Quantum free energy of scalar vibrations on the floret pentagonal lattice with two types of bond at T = 1/8

The infinite floret pentagonal lattice has sites A to I in each cell (r₁,r₂). With a bare letter meaning cell 0, the bonds of type 1 are the translates of A–B, A–D, A–I(0,−1), B–H(1,−1), C–F(−1,0), C–H(0,−1), D–H, E–F, E–H, F–G, G–H(1,0) and H–I; those of type 2 are the translates of B–E, C–D and G–I. Each site has one displacement u, with mass 1. Bonds have energy ½κ(u − u′)², with κ = 3 on type 1 and 1 on type 2. With ħ and Boltzmann's constant 1, bound W, the excess of the quantum over the classical free energy per mode.

Bounds are rounded outwards (lower ones down, upper ones up), and the gaps between them come from the printed numbers.

W is the mean of g = T ln(sinh y/y), y = 4√x, over the eigenvalues x = ω² of D, the matrix of force constants. As a sum of T ln(1 + x/ν²) over Matsubara frequencies ν, g(x) has derivatives of alternating sign. The absolute entries of D map the site weights (1, 1, 1, 1, 1, 1, 1, 4, 1) to (18, 23, 23, 23, 23, 18, 23, 90, 23), at most 23 times as much, so x ≤ 23.

Summing the squares in a row of Dᵏ gives the diagonal of D²ᵏ.
At A and F, D²: 9² + 3×3² = 108; D⁴: 108² + 3×48² + 3×9² + 3×3² = 18846; D⁶: 1404² + 3×690² + 3×297² + 3×42² + 12×27² + 3×9² = 3678426.
At B, C, D, E, G and I, D²: 7² + 2×3² + 1² = 68; D⁴: 75² + 68² + 48² + 14² + 7×9² + 2×3² = 13334.
At H, D²: 18² + 6×3² = 378; D⁴: 378² + 6×75² + 6×9² + 6×3² = 177174; D⁶: 8154² + 6×1689² + 6×297² + 6×69² + 6×27² + 6×9² = 84166722.

For k = 0, 1, …, the moments mₖ = ⟨xᵏ⟩ begin 1, 26/3, 334/3, 5372/3, 98290/3, 1934396/3, 39696778/3, 834912944/3. The means of (23 − x)xᵏ begin 43/3, 88, 770, 8422, 108758, 1598110.

A Gauss, Radau or Lobatto rule replaces the spectrum by a few weighted nodes with the same moments up to order K, fixing none, one or both ends of x's range as nodes. The others are the roots of a polynomial that is orthogonal under the weight which vanishes at those ends. The rule integrates a Hermite interpolant of g, whose remainder has one sign, so rules with a node at 0 give lower bounds and the others upper bounds.
K = 1: Lobatto gives (43/69) g(0) + (26/69) g(23), so W ≥ 0.731.
   Gauss gives g(26/3), so W ≤ 1.078.
K = 2: Radau gives (163/501) g(0) + (338/501) g(167/13), so W ≥ 0.926.
   Radau gives 0.8501 g(264/43) + (326/2175) g(23) ≈ 0.736 + 0.291, so W ≤ 1.027.
K = 3: Lobatto gives (449/2415) g(0) + 0.7058 g(35/4) + (142/1311) g(23) ≈ 0 + 0.765 + 0.210, so W ≥ 0.975.
   Gauss, from the roots of 163x² − 3716x + 14058, gives 0.7067 g(4.789) + 0.2933 g(18.01) ≈ 0.5204 + 0.4931, so W ≤ 1.014.
K = 4: Radau, from the roots of 781x² − 21147x + 110291, gives 0.12665 g(0) + 0.68005 g(7.052) + 0.19330 g(20.02) ≈ 0 + 0.643 + 0.346, so W ≥ 0.989.
   Radau, from the roots of 4939x² − 79433x + 222354, gives 0.5282 g(3.609) + 0.3887 g(12.47) + 0.08313 g(23) ≈ 0.3221 + 0.5240 + 0.1614, so W ≤ 1.008.
K = 5: Lobatto, from the roots of 12353x² − 257147x + 1067798, gives 0.08909 g(0) + 0.6023 g(5.729) + 0.2379 g(15.09) + 0.07071 g(23) ≈ 0 + 0.4985 + 0.3599 + 0.1373, so W ≥ 0.9957.
   Gauss, from the roots of 41905x³ − 1421138x² + 12448851x − 24707898, gives 0.39522 g(2.8134) + 0.4653 g(9.873) + 0.13948 g(21.227) ≈ 0.2032 + 0.5435 + 0.2584, so W ≤ 1.0051.
K = 6: Radau, from the roots of 1372661x³ − 52056322x² + 556833783x − 1586721978, gives 0.06205 g(0) + 0.490825 g(4.55907) + 0.327094 g(11.7073) + 0.120032 g(21.6573) ≈ 0 + 0.34988 + 0.42427 + 0.22503, so W ≥ 0.9991.
   Radau, from the roots of 820492x³ − 23474093x² + 173761467x − 287870310, gives 0.31417 g(2.3308) + 0.489203 g(8.43622) + 0.13866 g(17.843) + 0.05797 g(23) ≈ 0.14154 + 0.51809 + 0.23184 + 0.11258, so W ≤ 1.0041.

Gaps are relative to the last row's midpoint, W ≈ 1.00, and some odd K are skipped.
K | W ≥ | W ≤ | gap/W
6 | 0.9991 | 1.0041 | 0.50%
7 | 0.9999 | 1.0029 | 0.30%
8 | 1.0017 | 1.0028 | 0.11%
10 | 1.00201 | 1.00237 | 0.036%
12 | 1.00212 | 1.00227 | 0.015%
14 | 1.002171 | 1.002232 | 0.0061%
16 | 1.002197 | 1.002223 | 0.0026%
18 | 1.0022043 | 1.0022135 | 0.00092%
20 | 1.0022072 | 1.0022110 | 0.00038%
These rules and 20 exact moments took 0.3 s. The Wigner–Kirkwood series begins 26/9 − 2672/135 + 2750464/8505 − 20129792/2835 ≈ −6794, with growing terms. Over a range of T, K = 8 gives:
T | W ≥ | W ≤
1/2 | 0.554582 | 0.554584
1/4 | 0.79852 | 0.79865
1/8 | 1.0017 | 1.0028
1/16 | 1.1453 | 1.1480
1/32 | 1.2382 | 1.2423

Doubling the mass of every B changes the moments to 1, 149/18, 3785/36, 121133/72, 4400177/144, …, and K = 20 then gives 0.9664491 ≤ W′ ≤ 0.9664530. The reduced isotopic partition-function ratio r per B has ln r = 9(W − W′)/T, so 2.57430 ≤ ln r ≤ 2.57486, where Bigeleisen and Mayer's first-order formula gives 9.33.